Two-sided bounds on the four lowest S levels of charges −2/3, −1, +3 with masses 10, 1, ∞

Particles 1, 2 and 3 have charges −2/3, −1, +3 and masses 10, 1, ∞, and move in continuous space. With ħ = 1,
H = p₁²/20 + p₂²/2 − 2/r₁ − 3/r₂ + 2/(3r₁₂),
where r₁ and r₂ are measured from particle 3.
The S sector has L = 0 and even parity. Its continuum starts at E∞ = −20, the 1s energy of the pair (1, 3). Enclose its lowest levels E₁ ≤ E₂ ≤ E₃ ≤ E₄, relative to the binding energies Bₖ = E∞ − Eₖ.

Bounds and the final ranges are rounded outwards (lower ends down, upper ends up). Gaps, shortfalls and percentages in the text come from the printed numbers, unless stated otherwise.

Dropping the repulsion. Removing the positive term 2/(3r₁₂) lowers every level and leaves the hydrogenic energies −20/n₁² − 4.5/n₂², of which those with both particles above 1s lie in the continuum. So E₁ ≥ −24.5000 (1s1s), E₂ ≥ −21.1250 (1s2s), E₃ ≥ −20.5000 (1s3s), E₄ ≥ −20.2813 (1s4s) and E₅ ≥ −20.1800 (1s5s). Particle 1's orbital is named first. The radial functions begin 1s ∝ exp(−20r₁), 1s ∝ exp(−3r₂), 2s ∝ (1 − 1.5r₂) exp(−1.5r₂), 3s ∝ (1 − 2r₂ + (2/3)r₂²) exp(−r₂) and 4s ∝ (1 − 2.25r₂ + 1.125r₂² − 0.141r₂³) exp(−0.75r₂).

Bazley's projection. Part of the repulsion can be put back: summed over the lowest j of these states, Cauchy–Schwarz gives 1/r₁₂ ≥ Σ |m⟩(D⁻¹)ₘₙ⟨n| with Dₘₙ = ⟨m|r₁₂|n⟩. For 1s1s, 1s2s, 1s3s and 1s4s,
D ≈ [0.507, −0.185, −0.0804, −0.0487; −0.185, 2.00, −0.617, −0.262; −0.0804, −0.617, 4.50, −1.27; −0.0487, −0.262, −1.27, 8.00],
(2/3)D⁻¹ ≈ [1.38, 0.146, 0.0506, 0.0212; 0.146, 0.368, 0.0594, 0.0224; 0.0506, 0.0594, 0.165, 0.0285; 0.0212, 0.0224, 0.0285, 0.0887],
whose diagonal keeps 71%, 75%, 75% and 72% of their mean repulsions 1.94, 0.492, 0.220 and 0.124. Adding such a matrix, unrounded, to the j energies and diagonalizing gives the bounds below, for some of the j tried. States left out keep their energies, and are named in brackets where they set a bound.
j | up to | E₁ ≥ | E₂ ≥ | E₃ ≥ | E₄ ≥ | E₅ ≥
1 | 1s1s | −23.1859 | −21.1250 (1s2s) | −20.5000 (1s3s) | −20.2813 (1s4s) | −20.1800 (1s5s)
2 | 1s2s | −23.1469 | −20.7738 | −20.5000 (1s3s) | −20.2813 (1s4s) | −20.1800 (1s5s)
4 | 1s4s | −23.1328 | −20.7583 | −20.3322 | −20.1846 | −20.1800 (1s5s)
5 | 1s5s | −23.1307 | −20.7567 | −20.3307 | −20.1841 | −20.1250 (1s6s)
6 | 1s6s | −23.1296 | −20.7558 | −20.3300 | −20.1835 | −20.1164
16 | 1s16s | −23.1270 | −20.7541 | −20.3287 | −20.1825 | −20.1157

Temple and Lehmann. Take the bound on E₅ as ρ = −20.1157. No level lies between E₄ and ρ, so (H − E₄)(H + 20.1157) ≥ 0. Any ψ with ⟨H⟩ < −20.1157 and variance σ² then gives E₄ ≥ ⟨H⟩ − σ²/(−20.1157 − ⟨H⟩). Temple's bound uses the fourth Rayleigh–Ritz function, and Lehmann's the function that maximizes the right-hand side, among
ψ = P(Ω) exp(−20r₁ − 0.58r₂) + P(Ω − 1) exp(−20r₁ − 6.7r₂) + P(Ω − 2) exp(−20r₁ − 77r₂),
where each P(n) is any polynomial of degree n in r₁, r₂, r₁₂ (absent for n < 0). For φ = exp(−20r₁ − 0.58r₂), with θᵢ the angle at particle i,
Hφ/φ ≈ −20.1682 − 2.42/r₂ + 2/(3r₁₂),
[H, r₁₂]φ/φ ≈ −1.1/r₁₂ + 2 cos θ₁ + 0.58 cos θ₂,
so a factor 1 + 0.606r₁₂ cancels φ's pole at r₁₂ = 0. The table gives the Ritz upper bound, that function's variance, the two lower bounds, and the gap from Lehmann to Ritz.
Ω | terms | Ritz | σ² | Temple | Lehmann | gap/B₄ | seconds
1 | 5 | −0.53 | 149 | – | – | – | 0.01
2 | 15 | −18.29 | 389 | – | – | – | 0.03
3 | 34 | −20.1706 | 0.00200 | −20.208 | −20.1724 | 0.011 | 0.06
4 | 65 | −20.17071 | 9.65e-5 | −20.1725 | −20.17088 | 0.0010 | 0.2
5 | 111 | −20.170711 | 1.23e-5 | −20.17094 | −20.170764 | 3.1e-4 | 0.5
6 | 175 | −20.170711 | 3.99e-6 | −20.170784 | −20.170728 | 1.0e-4 | 1
7 | 260 | −20.1707115 | 1.44e-6 | −20.170738 | −20.1707179 | 3.7e-5 | 3
Up to Ω = 2 the Ritz value exceeds −20.1157, so no lower bound is given. Interval arithmetic certifies −20.1707179 ≤ E₄ ≤ −20.1707115, and the upper bound gives the scale B₄ ≈ 0.1707.

A certificate of 11 terms:
ψ = (1 − 1.76r₂ + 0.691r₂² − 0.0678r₂³) exp(−20r₁ − 0.58r₂) + (−0.608r₂ + 0.537r₁₂ − 1.75r₂² − 0.832r₁r₂ + 2.47r₂r₁₂ + 0.926r₁r₁₂ − 1.01r₁₂²) exp(−20r₁ − 6.7r₂)
has ⟨H⟩ ≈ −20.17076 and σ² ≈ 1.76e-4. Subtracting 1.76e-4/0.05506 gives E₄ ≥ −20.1740, which is 0.019 B₄ short of the upper bound. Refitting without each term in turn, with unrounded coefficients, multiplies the shortfall by 37, 39, 43, 48, 12, 11, 3.7, 1.3, 5.1, 1.4, 2.7.

What mattered for E₄. With the space at Ω = 5 restricted in one way at a time, the unrounded bounds lie this far from the unrounded Ritz value at Ω = 7, in units of B₄:
restriction | terms | Ritz above | Lehmann below
full space | 111 | 8.8e-8 | 3.0e-4
without exp(−20r₁ − 6.7r₂) | 76 | 2.2e-4 | 0.078
without exp(−20r₁ − 77r₂) | 91 | 9.4e-8 | 3.3e-4
no r₁₂ in P | 46 | 2.8e-4 | 0.085
even powers of r₁₂ in P | 69 | 3.7e-5 | 0.079
P linear in r₁₂ | 77 | 2.6e-6 | 0.017
P quadratic in r₁₂ | 96 | 1.3e-7 | 8.1e-4
exact cusps for each exponential | 69 | 3.6e-4 | 0.062

Level 3. The lower bound on E₄, rounded down, now serves as ρ = −20.171, with
ψ = P(Ω) exp(−20r₁ − r₂) + P(Ω − 1) exp(−20r₁ − 5.9r₂) + P(Ω − 2) exp(−20r₁ − 35r₂). Its first term has Hφ/φ ≈ −20.5 − 2/r₂ + 2/(3r₁₂).
Ω | terms | Ritz | σ² | Temple | Lehmann | gap/B₃ | seconds
1 | 5 | −12.35 | 511 | – | – | – | 0.01
2 | 15 | −20.263 | 1.41 | −36 | −20.65 | 1.3 | 0.02
3 | 34 | −20.3015 | 0.160 | −21.6 | −20.3082 | 0.022 | 0.04
4 | 65 | −20.30372 | 0.0111 | −20.388 | −20.30405 | 0.0011 | 0.1
5 | 111 | −20.303825 | 4.84e-4 | −20.3075 | −20.303878 | 1.7e-4 | 0.5
6 | 175 | −20.3038285 | 1.88e-5 | −20.30398 | −20.303843 | 4.8e-5 | 1
7 | 260 | −20.30382867 | 2.04e-6 | −20.303845 | −20.3038336 | 1.6e-5 | 3
Up to Ω = 1 the Ritz value exceeds −20.171, so no lower bound is given. At Ω = 2, by the unrounded values, Lehmann gives up about 0.0055 in ⟨H⟩ to cut σ² from 1.41 to 0.0340. So −20.3038336 ≤ E₃ ≤ −20.30382867, and the upper bound gives the scale B₃ ≈ 0.3038.

A certificate of 10 terms:
ψ = (1 − 1.16r₂ − 0.318r₂² + 0.607r₂²r₁₂ − 0.613r₂r₁₂² + 0.206r₁₂³) exp(−20r₁ − r₂) + (0.305 + 0.778r₁₂ + 2.24r₂r₁₂ − 1.07r₁₂²) exp(−20r₁ − 5.9r₂)
has ⟨H⟩ ≈ −20.29947 and σ² ≈ 0.00158. Subtracting 0.00158/0.12847 gives E₃ ≥ −20.3118, which is 0.026 B₃ short of the upper bound. Refitted without each term in turn, the shortfall grows by factors of 21, 11, 4.8, 6.6, 2.5, 1.7, 20, 15, 2.8, 2.0.

Lehmann's bound on E₃ at Ω = 5, with other proved values of ρ, each rounded down, and its shortfall from the upper bound −20.30382867:
level that ρ bounds, and how | ρ | E₃ ≥ | shortfall/B₃
E₄, no repulsion | −20.2813 | −20.304174 | 0.0011
E₄, Bazley, j = 16 | −20.183 | −20.303885 | 1.9e-4
E₄, as above | −20.171 | −20.303878 | 1.6e-4
Lehmann's method can also skip a level. Bazley gives E₅ ≥ −20.116, and if (H − E)(H + 20.116) is negative on a two-dimensional space, then two levels lie in between, so E₃ > E. At Ω = 5 that gives E₃ ≥ −20.303868, and cuts the shortfall from 1.6e-4 to 1.3e-4 B₃.

Level 2. The lower bound on E₃, rounded down, now serves as ρ = −20.304, with
ψ = P(Ω) exp(−20r₁ − 1.5r₂) + P(Ω − 1) exp(−20r₁ − 7.3r₂) + P(Ω − 2) exp(−20r₁ − 35r₂). Its first term has Hφ/φ ≈ −21.125 − 1.5/r₂ + 2/(3r₁₂).
Ω | terms | Ritz | σ² | Temple | Lehmann | gap/B₂ | seconds
1 | 5 | −20.61 | 1.57 | −25.8 | −21.9 | 1.9 | 0.02
2 | 15 | −20.682 | 0.199 | −21.21 | −20.701 | 0.028 | 0.02
3 | 34 | −20.6850 | 0.0103 | −20.713 | −20.6863 | 0.0019 | 0.05
4 | 65 | −20.68516 | 4.54e-4 | −20.6864 | −20.68529 | 1.9e-4 | 0.2
5 | 111 | −20.685162 | 3.67e-5 | −20.685259 | −20.685196 | 5.0e-5 | 0.6
6 | 175 | −20.6851622 | 1.06e-5 | −20.685191 | −20.685174 | 1.7e-5 | 2
7 | 260 | −20.6851622 | 4.00e-6 | −20.685173 | −20.6851666 | 6.4e-6 | 3
At Ω = 2, by the unrounded values, Lehmann gives up about 0.0022 in ⟨H⟩ to cut σ² from 0.199 to 0.00775. So −20.6851666 ≤ E₂ ≤ −20.6851622, and the upper bound gives the scale B₂ ≈ 0.6852.

A certificate of 9 terms:
ψ = (1 − 0.91r₂ − 0.24r₂² − 0.1r₂³) exp(−20r₁ − 1.5r₂) + (−0.62r₂ + 0.6r₁₂ − 1.8r₂² + 2.7r₂r₁₂ − 0.79r₁₂²) exp(−20r₁ − 7.3r₂)
has ⟨H⟩ ≈ −20.68479 and σ² ≈ 0.00204. Subtracting 0.00204/0.38079 gives E₂ ≥ −20.6902, which is 0.0074 B₂ short of the upper bound. Refitted without each term in turn, the shortfall grows by factors of 68, 41, 2.0, 2.4, 11, 17, 2.6, 5.3, 1.9.

Uncertified moments of three trial functions for E₂, where a cusp is the mean logarithmic slope of ψ at contact:
function | Ritz, Ω = 2 | Lehmann, Ω = 2 | Ritz, Ω = 7
⟨r₁⟩ | 0.07502 | 0.07502 | 0.07502
⟨r₂⟩ | 2.450 | 2.366 | 2.554
⟨r₁₂⟩ | 2.452 | 2.368 | 2.556
⟨1/r₁₂⟩ | 0.5975 | 0.6296 | 0.5808
cusp in r₁ (Kato's value: −20) | −20.00 | −20.00 | −20.00
cusp in r₂ (Kato's value: −3) | −4.843 | −3.017 | −3.000
cusp in r₁₂ (Kato's value: 0.6061) | 0.561 | 0.544 | 0.601

Level 1. The lower bound on E₂, rounded down, now serves as ρ = −20.69, with
ψ = P(Ω) exp(−20r₁ − 3.9r₂) + P(Ω − 1) exp(−20r₁ − 9r₂) + P(Ω − 2) exp(−20r₁ − 21r₂). Its first term has Hφ/φ ≈ −27.605 + 0.9/r₂ + 2/(3r₁₂).
Ω | terms | Ritz | σ² | Temple | Lehmann | gap/B₁ | seconds
0 | 1 | −21.622 | 28.3 | −52 | −52 | 11 | 0.01
1 | 5 | −22.699 | 3.96 | −24.7 | −22.91 | 0.076 | 0.01
2 | 15 | −22.7574 | 0.459 | −22.98 | −22.7653 | 0.0029 | 0.02
3 | 34 | −22.75969 | 0.0218 | −22.771 | −22.76028 | 2.1e-4 | 0.06
4 | 65 | −22.759755 | 8.68e-4 | −22.76018 | −22.759845 | 3.3e-5 | 0.2
5 | 111 | −22.759757 | 1.08e-4 | −22.759810 | −22.759781 | 8.7e-6 | 0.6
6 | 175 | −22.7597572 | 3.74e-5 | −22.759776 | −22.7597660 | 3.2e-6 | 1
7 | 260 | −22.7597573 | 1.62e-5 | −22.7597652 | −22.7597611 | 1.4e-6 | 4
At Ω = 2, by the unrounded values, Lehmann gives up about 0.0049 in ⟨H⟩ to cut σ² from 0.459 to 0.0262. So −22.7597611 ≤ E₁ ≤ −22.7597573, and the upper bound gives the scale B₁ ≈ 2.760.

A certificate of 8 terms:
ψ = (r₂ − 0.42r₂² + 0.055r₂r₁₂ + 0.48r₂³) exp(−20r₁ − 3.9r₂) + (0.25 + 0.48r₂ + 0.13r₁₂ + 0.79r₂r₁₂) exp(−20r₁ − 9r₂)
has ⟨H⟩ ≈ −22.7580 and σ² ≈ 0.0404. Subtracting 0.0404/2.068 gives E₁ ≥ −22.778, which is 0.0066 B₁ short of the upper bound. Refitted without each term in turn, the shortfall grows by factors of 43, 1.6, 1.1, 2.5, 280, 7.3, 11, 2.9.

Where the slack in E₁ is. By quadrature, each range of the larger distance holds these shares of the Ritz function's probability and variance:
max(r₁, r₂) | probability at Ω = 5 | σ² at Ω = 2 | σ² at Ω = 5
below 0.03 | < 0.1% | 12.0% | 21.5%
0.03 to 0.1 | 1.0% | 63.1% | 49.7%
0.1 to 0.6 | 53.0% | 22.1% | 27.7%
0.6 to 2 | 45.6% | 2.3% | 1.0%
above 2 | 0.4% | 0.5% | 0.1%

Bazley's slack. At j = 16, with an eigenvector of about 0.998 1s1s − 0.063 1s2s − 0.019 1s3s − 0.0091 1s4s + …, the bound E₁ ≥ −23.1270 falls short of the best upper bound by 0.13 B₁. By the unrounded bounds, adding the single state 2p2p recovers 0.094% of the shortfall, 2p3p 0.011% and 3p2p 0.015%. Adding 2s2s, 2s3s or 3s2s recovers under 0.001%. These gains needn't add, and these states together recover 0.14%.

What follows. Far out, particle 2 feels −7/(3r), so B = 49/(18ν²) defines an effective quantum number ν. The last 3 columns show how far each lower bound falls short of the best upper one, divided by that level's scale.
k | Bₖ | ν | no repulsion | Bazley | Lehmann
1 | 2.7597573 to 2.7597611 | 0.9931 to 0.9932 | 0.63 | 0.13 | 1.4e-6
2 | 0.6851622 to 0.6851666 | 1.9932 to 1.9933 | 0.64 | 0.10 | 6.4e-6
3 | 0.30382867 to 0.30383360 | 2.9932 to 2.9933 | 0.65 | 0.082 | 1.6e-5
4 | 0.1707115 to 0.1707179 | 3.9932 to 3.9933 | 0.65 | 0.069 | 3.7e-5